Cutting a C₂₃H₁₇ radical with four hexagons into fragments: lower bounds in the extended Hubbard model

The molecule is C₂₃H₁₇, with the SMILES [CH2]c1ccc2cc3ccccc3c(C=Cc3ccccc3)c2c1. Its 23 carbons, numbered in that order, have one π orbital each, and the 26 bonds are 1–2–…–21, 22–23, 2–23, 5–22, 7–12, 13–22 and 16–21. The Hamiltonian is H = −t Σ hᵢⱼ + U Σ nᵢ↑nᵢ↓ + V Σ (nᵢ − 1)(nⱼ − 1), where hᵢⱼ = Σσ (c†ᵢσ cⱼσ + h.c.) hops along a bond. Here t = 1, U = 4 and V = 1 on the bonds, so energies are in units of t.

We bound E₀, the lowest energy of this finite lattice model with 23 π electrons, using interacting pieces of at most six atoms.

Bounds are rounded outwards (lower ones down, upper ones up). Gaps and percentages come from the printed numbers.

From above, the best determinant found gives −14.786 and a matrix-product state of bond dimension 300 gives E₀ ≤ −17.097, with a hopping energy of −27.0. For a lower bound, put xᵢ = nᵢ − 1 and qᵢ = xᵢ²/2. Since Σxᵢ = 0, the on-site terms equal 4Σqᵢ. If H is cut into pieces, E₀ is at least the sum of their lowest eigenvalues, each taken over all electron numbers N and spins S (Anderson's bound).

Start with the bonds. Each term is shared equally among those of the 26 pieces that contain it. Like pieces share a row.

piece | how many | N, S | energy ≥
−h₁₂ + 4q₁ + (4/3)q₂ + x₁x₂ | 1 | 2, 0 | −1.33334
−h₂₃ + (4/3)q₂ + 2q₃ + x₂x₃ | 12 | 2, 0 | −1.69426
−h₃₄ + 2(q₃ + q₄) + x₃x₄ | 9 | 2, 0 | −1.56156
−h₅,₂₂ + (4/3)(q₅ + q₂₂) + x₅x₂₂ | 4 | 2, 0 | −1.84027

So E₀ ≥ −1.33334 − 12×1.69426 − 9×1.56156 − 4×1.84027 = −43.07958. The pieces' ground states disagree: ⟨q₂⟩ is 0.154 in {1, 2} but 0.209 in {2, 23} (the symmetry-averaged trial state has 0.156). Moving a little of a term to the piece where it contributes the higher energy raises the sum.

The next table tunes the shares, then adds a free-electron piece that spans the whole graph (its minimum is −Σ|one-electron levels|), and then lets overlapping pieces trade terms Sᵢ·Sⱼ, xᵢxⱼ and longer hops that cancel in the sum. A piece that lies inside a larger one is dropped. A linking piece is a bond that those rings miss, with its neighbours if that makes at most six.

pieces | how many | atoms in each | equal | tuned | free piece | trades | gap/hopping energy | seconds
bonds | 26 | 2 | −43.08 | −42.96 | −28.50 | −28.50 | 42% | 4.8
stars (an atom and its neighbours) | 22 | 3–4 | −24.34 | −20.71 | −20.71 | −20.57 | 13% | 6.1
connected triples | 36 | 3 | −27.04 | −23.98 | −22.72 | −22.64 | 21% | 10
hexagons with linking pieces | 8 | 4–6 | −22.25 | −20.35 | −20.14 | −19.73 | 9.8% | 21
connected sets of four | 56 | 4 | −26.70 | −20.30 | −20.30 | −19.42 | 8.6% | 79
bonds with all their neighbours | 25 | 4–6 | −23.87 | −19.85 | −19.85 | −18.81 | 6.3% | 54

For the bonds with all their neighbours, the three steps remove 59%, 0% and 15% of the equal shares' gap. The connected sets of four end above the hexagons with linking pieces, although the latter have up to six atoms.

Here is a whole certificate on the hexagons with linking pieces, with the shares from the column “free piece” rounded. One piece is left with no terms. A piece's slack is its mean in the trial state less its bound.

piece | copies | N, S | energy ≥ | slack
−h₁₂ − 0.7h₂₃ − 0.5h₂,₂₃ + 4q₁ + 4.4q₂ + 0.2q₂₃ + x₁x₂ + 0.5x₂x₃ + 0.7x₂x₂₃ | 1 | 4, 1 | −1.525 | 0.159
−0.3h₂₃ − 0.4h₂,₂₃ − h₃₄ − 0.8h₄₅ − 0.5h₅,₂₂ − 0.7h₂₂,₂₃ − 0.4q₂ + 4(q₃ + q₄) + 2.5q₅ + 3.1q₂₂ + 3.8q₂₃ + 0.5x₂x₃ + 0.3x₂x₂₃ + x₃x₄ + x₄x₅ + x₂₂x₂₃ + 0.8x₅x₂₂ | 1 | 6, 0 | −2.609 | 0.657
−0.6(h₅₆ + h₆₇) − 0.1h₅,₂₂ − 0.2h₇,₁₂ + 1.5q₅ + 4q₆ + 1.7q₇ + 0.4q₁₂ − 0.1q₁₃ + 0.2q₂₂ + x₅x₆ + x₆x₇ + 0.2x₅x₂₂ + 0.3x₇x₁₂ | 1 | 5, 1/2 or 7, 1/2 | −1.115 | 0.428
−0.7h₇₈ − 0.4h₇,₁₂ − (h₈₉ + h₉,₁₀ + h₁₀,₁₁) − 0.8h₁₁,₁₂ + 2.3q₇ + 4(q₈ + q₉ + q₁₀ + q₁₁) + 2.9q₁₂ + x₇x₈ + x₈x₉ + x₉x₁₀ + x₁₀x₁₁ + x₁₁x₁₂ + 0.7x₇x₁₂ | 1 | 6, 0 | −3.464 | 0.484
−0.6(h₁₂,₁₃ + h₁₃,₂₂) − 0.8h₁₃,₁₄ − 0.4h₁₄,₁₅ + 0.7(q₁₂ + q₂₂) + 4.1q₁₃ + 3.1q₁₄ + 0.2q₁₅ + x₁₂x₁₃ + x₁₃x₁₄ + x₁₃x₂₂ + 0.3x₁₄x₁₅ | 1 | 5, 1/2 | −1.773 | 0.415
−0.5(h₁₄,₁₅ + h₁₆,₁₇ + h₁₆,₂₁) − h₁₅,₁₆ + 0.9q₁₄ + 3.8q₁₅ + 4.4q₁₆ + 0.3(q₁₇ + q₂₁) + 0.7x₁₄x₁₅ + x₁₅x₁₆ + 0.9(x₁₆x₁₇ + x₁₆x₂₁) | 1 | 4, 0 or 6, 0 | −1.786 | 0.303
−0.5(h₁₆,₁₇ + h₁₆,₂₁) − (h₁₇,₁₈ + h₁₈,₁₉ + h₁₉,₂₀ + h₂₀,₂₁) − 0.4q₁₆ + 3.7(q₁₇ + q₂₁) + 4(q₁₈ + q₁₉ + q₂₀) + 0.1(x₁₆x₁₇ + x₁₆x₂₁) + x₁₇x₁₈ + x₁₈x₁₉ + x₁₉x₂₀ + x₂₀x₂₁ | 1 | 6, 0 | −3.714 | 0.116
−0.1(h₂,₂₃ + h₁₄,₁₅) − 0.2(h₄₅ + h₁₁,₁₂ + h₁₃,₁₄) − 0.4(h₅₆ + h₅,₂₂ + h₆₇ + h₇,₁₂ + h₁₂,₁₃ + h₁₃,₂₂) − 0.3(h₇₈ + h₂₂,₂₃) | 1 | free | −4.320 | 0.646

So E₀ ≥ −1.525 − 2.609 − 1.115 − 3.464 − 1.773 − 1.786 − 3.714 − 4.320 = −20.306. The slacks add up to 3.208, which is this certificate's gap up to rounding, and 20% of that lies in the piece on {2, 3, 4, 5, 22, 23}. The best entry in the table of all the cuts gives −18.81 ≤ E₀ ≤ −17.097.